Ground state of 28 particles with the logarithmic repulsion −ln r on an open cylinder

28 identical classical particles lie on the cylinder ρ = 1, 0 ≤ z ≤ 4 (ρ is the distance from the z axis). Each of the 378 pairs adds v = −ln r, with r the straight-line distance. Enclose the lowest energy E₀ over all configurations.

Bounds are rounded outwards (lower ones down, upper ones up). Gaps come from the printed bounds.

The tangent in r² at r = 3.22 gives v ≥ −0.66939 − 0.048224r² (rounded outwards). All points lie in a ball of squared radius 5, so Σ_pairs r² ≤ 3920, and E₀ ≥ −443. A regular 28-gon at ρ = 1 has the distances 0.224, 0.445, 0.661, 0.868, 1.064, 1.247, 1.414, 1.564, 1.693, 1.802, 1.888, 1.95, 1.987, 2. Unrounded, they give v = 1.50, 0.810, 0.415, 0.142, −0.0621, −0.221, −0.347, −0.447, −0.527, −0.589, −0.635, −0.668, −0.687, −0.693, so E₀ ≤ −46.

The best of 600 numerical descents (point group D4h), with its particles grouped by place on the meridian, and with distances and energies from the unrounded positions:
particles | ρ | z | azimuths φ (°) | nearest r | Σv within
12 | 1 | 0 | 0 30 60 90 120 150 180 210 240 270 300 330 | 0.517 | −14.909
4 | 1 | 2 | 45 135 225 315 | 1.414 | −2.773
12 | 1 | 4 | 0 30 60 90 120 150 180 210 240 270 300 330 | 0.517 | −14.909
Pairs between rows add −42.306 (1 with 2), −207.884 (1 with 3), −42.306 (2 with 3). The total, verified and rounded up, gives E₀ ≤ −325.08.

Let K(x, x′) = Σ_m K_m(s, s′) cos m(φ − φ′), s being the place on the meridian. If each K_m is a positive semidefinite form in a few functions of s, then Σ_ij K, with i = j included, is a sum of squares. Subtracting it and sharing the one-body terms among the pairs gives E₀ ≥ 378 min [v − 2K(x, x′) + W(x) + W(x′)] with W = −K(x, x)/27. With functions adapted to the trial configuration above, a semidefinite program picks K at sampled positions, and the minimum is then bounded rigorously on small cells that cover all positions. Its dual, the relaxed optimum, is a pair distribution that no configuration need have. The table gives its (uncertified) particle count and mean z in zones cut midway between the rows above. Gaps are relative to 28a|v′(a)| = 28.0, with a = 0.517 the median nearest distance.
functions for m = 0, 1, … | relaxed optimum | lower bound | gap | seconds
5 3 3 | 12.72 at 0.03, 2.55 at 1.99, 12.73 at 3.97 | −340.6 | 55% | 6.2
6 5 5 3 | 12.61 at 0.03, 2.78 at 2, 12.61 at 3.97 | −332.78 | 28% | 6.7
8 7 7 6 5 3 | 12.27 at ≈0, 3.46 at 2, 12.27 at 4 | −326.76 | 6.0% | 9.3
12 11 10 10 9 8 6 3 | 12.2 at ≈0, 3.6 at 2, 12.2 at 4 | −325.47 | 1.4% | 15
13 12 11 11 10 9 7 6 3 | 12.16 at ≈0, 3.68 at 2, 12.16 at 4 | −325.25 | 0.61% | 13

A harmonic costs nothing on a thin ring where its own sum vanishes. On the trial's first row of 12, the unrounded angles give Σ_ij cos m(φ − φ′) = 0, 0, 0, 3×10⁻⁵, 0, 0, 0, 0.0001 for m = 1 to 8. Of the best kernel's gap of 0.17 (with shares from unrounded values), 24% is the trial's Σ_ij K, led by m = 0 (24%). Passing from sampled positions to whole cells loses 4%, and the rest is pairs above the minimum.

The number n of particles with 1 < z < 3 is 4 in the trial and 3.68 in the best kernel's relaxed optimum. Once n is fixed, pairs with two, one or no particles there can have separate minima. For n = 4 a new kernel gives 6 × (−0.83657) + 96 × (−0.8547) + 276 × (−0.86281) ≥ −325.21. One more kernel is made for n = 0 to 3 together and one for n = 5 to 28 together (45 s in all), and each n takes the best bound from any kernel, the earlier ones included:
n | E, at least
0 to 1 | −324.28
2 | −324.66
3 | −325.20
4 | −325.21
5 | −324.69
6 | −323.99
7 to 28 | −323.23
Bounds above −325.08 rule out all but n = 3 and 4 for a ground state. In all, −325.21 ≤ E₀ ≤ −325.08, a gap of 0.46% against the tangent's 421%.